Delsarte–Yudin bounds for 32 axes on ℝP² with the Gaussian core exp(−10r²)

N = 32 undirected axes in ℝ³ act as classical particles. Two at an angle θ have the distance r = sin θ. The energy E sums exp(−10r²) over all 496 pairs, and E₀ is its minimum.

Bounds are rounded outwards (lower ones down, upper ones up). Gaps come from the printed bounds, and shares of the gap are rounded so that they add up.

With t = cos²θ, a pair has f(t) = exp(10t − 10). The zonal polynomials of ℝP² are P₁ = (3t − 1)/2, P₂ = (35t² − 30t + 3)/8, P₃ = (231t³ − 315t² + 105t − 5)/16, P₄ = (6435t⁴ − 12012t³ + 6930t² − 1260t + 35)/128, P₅ = (46189t⁵ − 109395t⁴ + 90090t³ − 30030t² + 3465t − 63)/256, P₆ = (676039t⁶ − 1939938t⁵ + 2078505t⁴ − 1021020t³ + 225225t² − 18018t + 231)/1024, … By the addition theorem, each structure factor S_k = 1 + (1/16) Σ_pairs P_k(t) is a sum of squares. For h = Σ c_k P_k,
E = 512 c₀ − 16 h(1) + Σ_pairs (f − h) + 16 Σ_(k≥1) c_k S_k,
so E₀ ≥ 512 c₀ − 16 h(1) if h ≤ f and c₁, c₂, … ≥ 0.

Where should h touch f? The uniform moments are ⟨t^j⟩ = 1/3, 1/5, 1/7, 1/9, 1/11, 1/13, 1/15, … If S₁ to S_m vanished, a particle's 31 partners would have Σ t^j = 32⟨t^j⟩ − 1 = 29/3, 27/5, 25/7, 23/9, 21/11, 19/13, 17/15, … up to j = m. Rule m, the Gauss or Radau quadrature for these sums, puts w partners at each root t of a polynomial. As f's derivatives are nonnegative, its Hermite interpolant there is an h ≤ f. Each has c_k ≥ 0, and proves E₀ ≥ 16 Σ w f. The last column is the rule's own 1 + Σ w P_(m+1)(t), which no real configuration can make negative. All entries are calculated from the unrounded t and w.
m | polynomial | t (w) | f(t) | lower bound | S_(m+1)
1 | 93t − 29 | 0.312 (31) | 0.001026 | 0.5 | −10
2 | t(145t − 81) | 0 (13.7), 0.559 (17.3) | 4.540×10⁻⁵, 0.01211 | 3.36 | −8.0
3 | 455t² − 360t + 33 | 0.106 (19.98), 0.685 (11.02) | 0.0001308, 0.04302 | 7.62 | −6.1
4 | t(693t² − 700t + 135) | 0 (8.6), 0.260 (14.56), 0.751 (7.84) | 4.540×10⁻⁵, 0.0006085, 0.08254 | 10.50 | −4.2
5 | 3927t³ − 4725t² + 1365t − 55 | 0.048 (13.76), 0.374 (10.95), 0.781 (6.29) | 7.332×10⁻⁵, 0.001912, 0.1122 | 11.630 | −1.8
6 | t(4719t³ − 6237t² + 2205t − 175) | 0 (5.35), 0.112 (10.61), 0.421 (9.2), 0.789 (5.84) | 4.540×10⁻⁵, 0.0001386, 0.003057, 0.1213 | 11.819 | 2.6
At m = 7, 6435t⁴ − 6006t³ + 630t − 35 has a root outside (0, 1). Rule 6 has S₈ = 6.2, S₉ = −4.0, S₁₀ = 1.4, S₁₁ = 0.24, S₁₂ = 0.93.

For an explicit h of degree 5, round the nodes to 0.05, 0.05, 0.37, 0.37, 0.78, 0.78 (doubled where h is tangent). Calculated unrounded and shown to 6 decimals, f's divided differences are
order 0: 0.000075, 0.000075, 0.001836, 0.001836, 0.110803, 0.110803
order 1: 0.000749, 0.005505, 0.018363, 0.265773, 1.108032
order 2: 0.014863, 0.040183, 0.603438, 2.05429
order 3: 0.079126, 0.771583, 3.538662
order 4: 0.948572, 3.790518
order 5: 3.893078
h = 0.000075 + 0.000749(t − 0.05) + 0.014863(t − 0.05)² + 0.079126(t − 0.05)²(t − 0.37) + 0.948572(t − 0.05)²(t − 0.37)² + 3.893078(t − 0.05)²(t − 0.37)²(t − 0.78)
= −0.000713 + 0.036168t − 0.52841t² + 2.663853t³ − 5.358215t⁴ + 3.893078t⁵
= 0.04477 + 0.186946 P₁ + 0.217718 P₂ + 0.157925 P₃ + 0.076825 P₄ + 0.021577 P₅.
Here f − h = (t − 0.05)²(t − 0.37)²(t − 0.78)² f⁽⁶⁾(ξ)/720 ≥ 0, h(1) = 0.705761 and E₀ ≥ 11.63.

Rule 6 violates S₉ ≥ 0. Linear programs go further, with h ≤ f proved in interval arithmetic.
degree | k > 6 held at S_k ≈ 0 | nearest shells t (w) with w ≥ 0.01, uncertified | lower bound | next S_k ≤ −0.002 (k ≤ 22) | seconds
9 | 9 | 0.151 (8.1), 0.432 (8.59), 0.79 (5.78) | 11.8339 | S₁₀ = −3.2 | 0.05
10 | 9, 10 | 0.249 (5.2), 0.454 (7.12), 0.791 (5.69) | 11.8480 | S₁₁ = −2.3 | 0.04
11 | 9, 10, 11 | 0.331 (5.89), 0.488 (4.78), 0.792 (5.62) | 11.8568 | S₁₂ = −0.81 | 0.04
12 | 9, 10, 11, 12 | 0.354 (6.27), 0.503 (3.88), 0.793 (5.59) | 11.8587 | S₁₅ = −1.4 | 0.05
22 | 9, 10, 11, 12, 15, 18, 19, 22 | 0.36 (6.18), 0.505 (3.7), 0.793 (5.59) | 11.8589 | – | 0.08

The best of 1000 numerical descents has, numerically, the point group D2h, 12 kinds of site and the Delaunay coordinations 5 (×6), 6 (×26), with t from 2×10⁻⁵ to 0.826. Its verified energy gives 11.8589 ≤ E₀ ≤ 11.9221. Relative to the upper bound, the gap is 96% at degree 1, 72% at 2, 36% at 3, 12% at 4, 2.5% at 5, 0.86% at 6, 0.74% at 9, 0.62% at 10, 0.55% at 11, 0.53% at 12 and 0.53% at 22.

Of the remaining gap of 0.0632, Σ (f − h) supplies 35.7% (all shares are uncertified, and from unrounded values). Here the trial's pairs are assigned to the relaxed optimum's nearest shell in t:
r | partners, relaxed | partners, trial | share of gap
0.455 | 5.59 | 5.81 | 33.9%
0.703 | 3.70 | 2.94 | 1.7%
0.800 | 6.18 | 6.38 | 0.1%
0.890 | 0.97 | 2.5 | under 0.1%
0.932 | 4.75 | 2.75 | under 0.1%
0.971 | 4.30 | 5.63 | under 0.1%
0.990 | 3.50 | 2.75 | under 0.1%
1.000 | 2.01 | 2.25 | under 0.1%
The S_k supply 64.3%, with 13.9% from those that the next table leaves out. Forbidding P_k at degree 22 adds the last column to the relative gap. A 0 means zero within the solvers' tolerance.
k | c_k | relaxed S_k | trial S_k | share of gap | loss
1 | 0.201 | 0 | 2.5×10⁻⁵ | 0.1% | 99%
2 | 0.237 | 0 | 0.00067 | 4.1% | 90%
4 | 0.0967 | 0 | 0.0017 | 4.2% | 29%
5 | 0.0370 | 0 | 0.0062 | 5.8% | 9.5%
6 | 0.00830 | 0 | 0.080 | 16.7% | 1.6%
7 | 0 | 3.6 | 4.0 | 0% | 0
8 | 0 | 2.8 | 1.7 | 0% | 0
9 | 0.00119 | 0 | 0.38 | 11.5% | 0.22%
10 | 0.00133 | 0 | 0.24 | 8.0% | 0.15%

No slack term can exceed the gap, so a ground state has every r ≥ 0.23 (by interval bounds on the last f − h; the trial's least is 0.418) and S₁ ≤ 0.0632/(16c₁) ≤ 0.020.